A local average in the hard-core lattice gas on the bilayer trellis lattice

The infinite bilayer trellis lattice has sites A, B, C and D in each cell (x,y). The bonds are A–A(1,0), A–B, A–C, A–C(−1,0), A–C(0,−1), B–B(1,0), B–D, B–D(−1,0), B–D(0,−1), C–C(1,0), C–D, D–D(1,0) and their translates, where a bare letter means cell 0. Each site holds n = 0 or 1 particles. The Boltzmann weight has a factor (1 − nᵢnⱼ) for each bond and (1/2)^nᵢ for each site. Bound ⟨nᵢ⟩ on site C, averaged over the lattice's symmetries, in any periodic Gibbs state.

Bounds are rounded outwards (lower ones down, upper ones up), and the gaps between them come from the printed numbers.

Averaging over lattice symmetries keeps a state Gibbs. In a Gibbs state any finite set of free sites has Boltzmann probabilities given its boundary (the Dobrushin–Lanford–Ruelle equations), but the boundary's distribution is unknown. So any quantity's average lies between its least and greatest conditional mean, and terms that average to zero by symmetry may be added to it first. The tables give these conditional means, with one boundary state for each distinct row of means, and in each ⟨X⟩ is the wanted average. Boundary states that break an exclusion, or leave the free sites no allowed state, cannot occur and are left out.

Let site 0 = A be free, with the boundary 1 = A(1,0), 2 = A(−1,0), 3 = B, 4 = C, 5 = C(−1,0), 6 = C(0,−1). Take X = n₀, Y = (n₁ + n₂ + n₃ + n₄ + n₅ + n₆)/6 and V = (n₄ + n₅)/2. By symmetry ⟨X⟩ = ⟨Y⟩ and ⟨X⟩ = ⟨V⟩.
boundary | odds 0:1 | X | Y | V | X − (2/3)(X − Y) | X − (2/5)(X − V)
000000 | 2:1 | 1/3 | 0 | 0 | 1/9 | 1/5
000001 | 1:0 | 0 | 1/6 | 0 | 1/9 | 0
000010 | 1:0 | 0 | 1/6 | 1/2 | 1/9 | 1/5
000011 | 1:0 | 0 | 1/3 | 1/2 | 0.222 | 1/5
001001 | 1:0 | 0 | 1/3 | 0 | 0.222 | 0
001011 | 1:0 | 0 | 1/2 | 1/2 | 0.333 | 1/5
011001 | 1:0 | 0 | 1/2 | 0 | 0.333 | 0
011101 | 1:0 | 0 | 2/3 | 1/2 | 0.444 | 1/5
111001 | 1:0 | 0 | 2/3 | 0 | 0.444 | 0
X − (2/3)(X − Y) is least at 000000, 000001 and 000010, so ⟨X⟩ ≥ 1/9. X − (2/5)(X − V) is greatest at 000000, 000010 and three other rows, so ⟨X⟩ ≤ 1/5.

Let sites 0 = C(−1,0) and 1 = A be free, with the boundary 2 = A(−1,0), 3 = A(−1,1), 4 = C, 5 = C(−2,0), 6 = D(−1,0), 7 = A(1,0), 8 = B, 9 = C(0,−1). Take X = (n₀ + n₁)/2, Y = (n₂ + n₃ + n₄ + n₅ + n₆ + n₇ + n₈ + n₉)/8, V = (n₂ + n₄)/2 and W = (n₅ + n₇)/2. By symmetry ⟨X⟩ = ⟨Y⟩, ⟨X⟩ = ⟨V⟩ and ⟨V⟩ = ⟨W⟩.
boundary | odds 00:01:10 | X | Y | V | W | X − (4/9)(X − Y) − (1/9)(X − V) | X − (5/17)(X − V) − (2/17)(V − W)
00000000 | 2:1:1 | 1/4 | 0 | 0 | 0 | 1/9 | 3/17
00000001 | 2:0:1 | 1/6 | 1/8 | 0 | 0 | 0.130 | 0.118
00000011 | 2:0:1 | 1/6 | 1/4 | 0 | 0 | 0.185 | 0.118
00000100 | 2:0:1 | 1/6 | 1/8 | 0 | 1/2 | 0.130 | 3/17
00000101 | 2:0:1 | 1/6 | 1/4 | 0 | 1/2 | 0.185 | 3/17
00000111 | 2:0:1 | 1/6 | 3/8 | 0 | 1/2 | 0.241 | 3/17
00001001 | 1:0:0 | 0 | 1/4 | 0 | 0 | 1/9 | 0
00001100 | 1:0:0 | 0 | 1/4 | 0 | 1/2 | 1/9 | 0.059
00001101 | 1:0:0 | 0 | 3/8 | 0 | 1/2 | 0.167 | 0.059
00010100 | 1:0:0 | 0 | 1/4 | 0 | 1 | 1/9 | 0.118
00010101 | 1:0:0 | 0 | 3/8 | 0 | 1 | 0.167 | 0.118
00010111 | 1:0:0 | 0 | 1/2 | 0 | 1 | 0.222 | 0.118
00100000 | 1:0:0 | 0 | 1/8 | 1/2 | 0 | 1/9 | 0.088
00100001 | 1:0:0 | 0 | 1/4 | 1/2 | 0 | 0.167 | 0.088
00100011 | 1:0:0 | 0 | 3/8 | 1/2 | 0 | 0.222 | 0.088
00110000 | 1:0:0 | 0 | 1/4 | 1/2 | 1/2 | 0.167 | 0.147
00110001 | 1:0:0 | 0 | 3/8 | 1/2 | 1/2 | 0.222 | 0.147
00110011 | 1:0:0 | 0 | 1/2 | 1/2 | 1/2 | 0.278 | 0.147
01000011 | 1:0:0 | 0 | 3/8 | 0 | 0 | 0.167 | 0
01000111 | 1:0:0 | 0 | 1/2 | 0 | 1/2 | 0.222 | 0.059
01010111 | 1:0:0 | 0 | 5/8 | 0 | 1 | 0.278 | 0.118
01100011 | 1:0:0 | 0 | 1/2 | 1/2 | 0 | 0.278 | 0.088
01110011 | 1:0:0 | 0 | 5/8 | 1/2 | 1/2 | 0.333 | 0.147
10100000 | 1:0:0 | 0 | 1/4 | 1 | 0 | 0.222 | 3/17
10100001 | 1:0:0 | 0 | 3/8 | 1 | 0 | 0.278 | 3/17
10100011 | 1:0:0 | 0 | 1/2 | 1 | 0 | 0.333 | 3/17
11100011 | 1:0:0 | 0 | 5/8 | 1 | 0 | 0.389 | 3/17
X − (4/9)(X − Y) − (1/9)(X − V) is least at 00000000, 00001001 and three other rows, so ⟨X⟩ ≥ 1/9. X − (5/17)(X − V) − (2/17)(V − W) is greatest at 00000000, 00000100 and six other rows, so ⟨X⟩ ≤ 3/17.

Using every such identity gives a linear program for the boundary states' probabilities. Each row below adds one set of free sites, which replaces any that it contains. Gaps are relative to |⟨nᵢ⟩|, which is 0.141 at the last row's midpoint.
region added | unknowns | ⟨nᵢ⟩ ≥ | ⟨nᵢ⟩ ≤ | gap | time
each single site | 20 | 0.111 | 0.200 | 63% | 0.02 s
C(−1,0), A | 57 | 0.111 | 0.167 | 40% | 0.02 s
A, A(1,0) | 118 | 0.111 | 0.154 | 30% | 0.04 s
A, B | 153 | 0.111 | 0.150 | 28% | 0.07 s
A, C, A(1,0) | 149 | 0.111 | 0.150 | 28% | 0.06 s
C(−1,0), A, A(1,0) | 599 | 0.127 | 0.149 | 16% | 0.7 s
C(−1,0), D(−1,0), A, B | 685 | 0.127 | 0.148 | 15% | 1 s
C(−1,0), A, B, C, A(1,0) | 1,066 | 0.134 | 0.147 | 9.2% | 4 s
A, B, C, D, A(1,0), B(1,0) | 1,213 | 0.134 | 0.147 | 9.2% | 4 s

In row 6, the range is [0.000, 0.334] from one region and its own symmetries alone, [0.114, 0.161] with identities between single sites and [0.124, 0.151] with those between pairs. With the weight (1/2)^(nᵢ) changed to w^(nᵢ), row 6 gives [0.088, 0.095] at w = 1/5, [0.110, 0.124] at w = 1/3, [0.138, 0.167] at w = 2/3 and [0.144, 0.179] at w = 4/5.